Local energies of the spin-(1, ½) XX ladder with unequal legs

Each cell n ∈ ℤ has spins aₙ and bₙ of lengths 1 and ½ (ħ = 1), and

H = Σₙ [aˣₙaˣₙ₊₁ + aʸₙaʸₙ₊₁ + 2 (bˣₙbˣₙ₊₁ + bʸₙbʸₙ₊₁) + 0.25 (aˣₙbˣₙ + aʸₙbʸₙ)].

Bound the ground-state energy per cell, e, by Barta's inequality with Jastrow functions.

Bounds are rounded outwards (lower ones down, upper ones and ⟨H⟩ up), but a fraction's decimal after ≈ is rounded to the nearest. Gaps come from the printed bounds.

Turning a₁, b₂, a₃, b₄, … by π about z leaves no positive off-diagonal element. The ground state is then nonnegative, so for any ψ > 0, e is an average of the local energy Hψ/ψ per cell over configurations, and at least its minimum. For spins of length s and z component m, put ψ = φ Π √binomial(2s, s + m). A step from m to m ± 1 then contributes s ∓ m in place of a square root. A pattern lists the sites in the order a₁, b₁, a₂, … and repeats. In patterns, +, 0 and − are m = 1, 0 and −1.

For φ = 1 the local energy is 0 on +↑, −0.25 on +↓, −1.125 on 0↑, −1.0625 on +↑0↑, −3 on +↑−↓, −2.1875 on +↓0↑ and −3.25 on +↓−↑, and a search of all patterns finds nothing lower than −3.25.

For φ = Πₙ u^((aᶻₙ)²), lowering aᶻₙ and raising aᶻₙ₊₁ multiplies φ by u^(−2aᶻₙ + 2aᶻₙ₊₁ + 2); lowering bᶻₙ and raising bᶻₙ₊₁, by 1; lowering aᶻₙ and raising bᶻₙ, by u^(−2aᶻₙ + 1) (with the values before the move).

pattern | local energy | at u = 6/5
+↑ | 0 | 0.0000
+↓ | −0.25u⁻¹ | −0.2083
0↑ | −0.125u − u² | −1.5900
+↑+↓ | −1 − 0.125u⁻¹ | −1.1042
+↑−↓ | −1 − 2u⁻² | −2.3889
+↓−↑ | −1 − 2u⁻² − 0.25u⁻¹ | −2.5972
0↑0↓ | −1 − 0.125u − u² | −2.5900

Each piece of the local energy depends on at most three consecutive spins, so a configuration is a path through overlapping words, and the lowest is a cycle. The table shows a few, including the lowest from a search of them all, the pattern +↓−↑, so e ≥ −187/72 ≈ −2.5972.

A matrix-product state of bond dimension 32 gives e ≤ −1.838. Each row below optimizes one factor for every product of z components of its type and of even degree. Distances count places in the order above. The factors printed above were simplified, so a row of the same type can do better. A gap is the distance to −1.838 as a fraction of |e| ≈ 1.838.

products | factors | e ≥ | gap | some lowest patterns | ⟨H⟩ in ψ | time
one site | 1 | −2.594 | 41% | +↓−↑, 0↑0↓ | −1.589 | 0.01 s
pairs, distance ≤ 1 | 3 | −2.518 | 37% | +↑−↓, +↓−↑, 0↑0↓ | −1.528 | 0.01 s
pairs, distance ≤ 2 | 5 | −2.025 | 10% | +↓+↓−↑−↑, +↓0↑−↑0↓, 0↑0↑0↓0↓ | −1.744 | 0.02 s
pairs, distance ≤ 3 | 7 | −2.024 | 10% | +↓0↑−↑0↓, 0↑0↑0↓0↓, +↑−↓0↑+↓−↑0↓ | −1.742 | 0.04 s
pairs, distance ≤ 4 | 9 | −1.981 | 7.8% | +↑−↓, +↓−↑, 0↑0↓ | −1.795 | 0.2 s
degree ≤ 4, distance ≤ 2 | 9 | −2.024 | 10% | 0↑0↓, +↑+↓−↓−↑, +↓+↓−↑−↑ | −1.746 | 0.03 s
degree ≤ 4, distance ≤ 3 | 19 | −2.021 | 10% | 0↑0↓, +↑−↑−↓+↓, +↓+↓−↑−↑ | −1.742 | 0.2 s

So local energies and that state give −1.981 ≤ e ≤ −1.838. The lower bound comes from the optimized factors of the row “pairs, distance ≤ 4”, by a separate certificate that is not printed. For comparison, locally translation-invariant density matrices on seven spins give e ≥ −1.924 (1 s), a gap of 0.086, which is 1.7 times narrower than the 0.143 of local energies. Altogether, with those density matrices, −1.924 ≤ e ≤ −1.838.